Lower bounds from spin-reflection positivity for a 12-site piece of the triangular lattice in the attractive Hubbard model

The sites, with one orbital each, lie on a triangular grid:

   1
 2   3   4   5       6
       7   8   9  10  11
                12

The 18 nearest-neighbour bonds are 1–2–3–4–5, 7–8–9–10–11, 1–3, 3–7, 4–7, 4–8, 5–8, 5–9, 6–10, 6–11, 9–12 and 10–12. The Hamiltonian is H = −t Σ hᵢⱼ + U Σ nᵢ↑nᵢ↓, where hᵢⱼ = Σσ (c†ᵢσ cⱼσ + h.c.) hops along a bond. Here t = 1 and U = −6, so energies are in units of t.

E(N) is the lowest energy of this finite lattice model with N electrons. We certify E(8) and its even neighbours.

Bounds are rounded outwards (lower ones down, upper ones up), unless marked ≈. Differences and percentages come from the printed numbers.

Every multiplet of 8 electrons has a state with four of each spin. Its amplitudes form a 495×495 matrix W, indexed by the up and down occupations a and b. H acts as L(W) = TW + WT + D∘W, where T is the one-body operator for four spinless fermions, ∘ multiplies entries and D(a, b) = −6a·b. So D is minus a Gram matrix.

Replacing a Hermitian W by |W| can't raise that term and changes no other, so some lowest state has W₀ ⪰ 0 (Lieb). If W ≻ 0 and L(W) ⪰ eW, then E(8) tr(W₀W) = tr(W₀L(W)) ≥ e tr(W₀W). This matrix form of Barta's bound needs only 495×495 factorizations for 245,025 amplitudes. The one-electron levels are −3.376, −2.568, −1.898, −1.021, −0.232, 0.593, 1 (twice), 1.237, 1.506, 1.664 and 2.096. W = 1 has L(W) = 2T − 24, so the lowest four give e ≈ 2×(−8.863) − 24 = −41.726. The best determinant found gives −28.73698 and a converged Lanczos vector −31.02705. Errors below are measured from the latter, as shares of the correlation energy between the two, 2.29007.

The matrix exp(−βT) is a number-projected BCS state, and multiplying its entries by exp(−gD), a Gutzwiller factor, keeps it positive. With tr W² = 1 and δ = 10⁻⁷ added to the diagonal, the largest e and the Rayleigh quotient bracket E(8) (a dash is below −100):

β | g = 0 | g = 0.05 | g = 0.1 | g = 0.2 | g = 0.3
0.15 | [−35.7, −28.1] | [−36.9, −27.3] | [−37.9, −26.6] | [−39.5, −25.5] | [−40.4, −24.8]
0.3 | [−33.6, −29.8] | [−33.6, −29.3] | [−35.1, −28.5] | [−37.5, −26.8] | [−39.2, −25.6]
0.4 | [−50, −30.0] | [−32.2, −30.03] | [−33.7, −29.4] | [−36.4, −27.6] | [−38.4, −26.1]
0.7 | [–, −28.7] | [−47, −30.23] | [−32.3, −30.61] | [−34.3, −29.3] | [−36.8, −27.4]
1.5 | [–, −26.5] | [−76, −28.9] | [−44, −30.40] | [−35.7, −30.39] | [−36.0, −28.5]
3 | [–, −26.0] | [−87, −28.4] | [−68, −30.03] | [−68, −30.35] | [−70, −28.6]

The best lower bound here, at β = 0.4 and g = 0.05, errs by 51%, and the best upper bound, at β = 0.7 and g = 0.1, by 18%. Lanczos vectors grown from W = 1 needn't be positive, so δ is tuned for their lower bounds.

steps | least eigenvalue of W | δ | E(8) ≥ | error | E(8) ≤ | error
4 | −0.007 | 0.03 | −33.07 | 89% | −29.985 | 46%
8 | −0.009 | 0.1 | −34.57 | 155% | −30.873 | 6.7%
12 | −0.008 | 0.1 | −36.36 | 233% | −31.003 | 1.1%
16 | −0.002 | 0.03 | −35.87 | 211% | −31.0228 | 0.19%
24 | −2×10⁻⁴ | 0.001 | −33.85 | 123% | −31.02684 | 0.0092%
32 | −2×10⁻⁵ | 10⁻⁴ | −31.79 | 33% | −31.02704 | 0.00044%

After 100 Lanczos steps, W's eigenvalues begin 0.628, 0.286, 0.262, 0.238 and 0.210. With δ = 10⁻⁹ it proves −31.02707 ≤ E(8) ≤ −31.02705, in 2.2 s. Other sectors go the same way.

N | size of W | free electrons | E(N) ≥ | E(N) ≤ | E(N) − E(N − 2)
2 | 12 | −6.752 | −8.8217 | −8.8216 | –
4 | 66 | −11.888 | −16.8485 | −16.8484 | [−8.0269, −8.0267]
6 | 220 | −15.684 | −24.3349 | −24.3348 | [−7.4865, −7.4863]
8 | 495 | −17.726 | −31.0271 | −31.0270 | [−6.6923, −6.6921]
10 | 792 | −18.190 | −37.1273 | −37.1272 | [−6.1003, −6.1001]
12 | 924 | −17.004 | −42.5641 | −42.5640 | [−5.4369, −5.4367]

So at N = 8 the next pair costs 0.5918 to 0.5922 more than the last, against 1.578 for free electrons.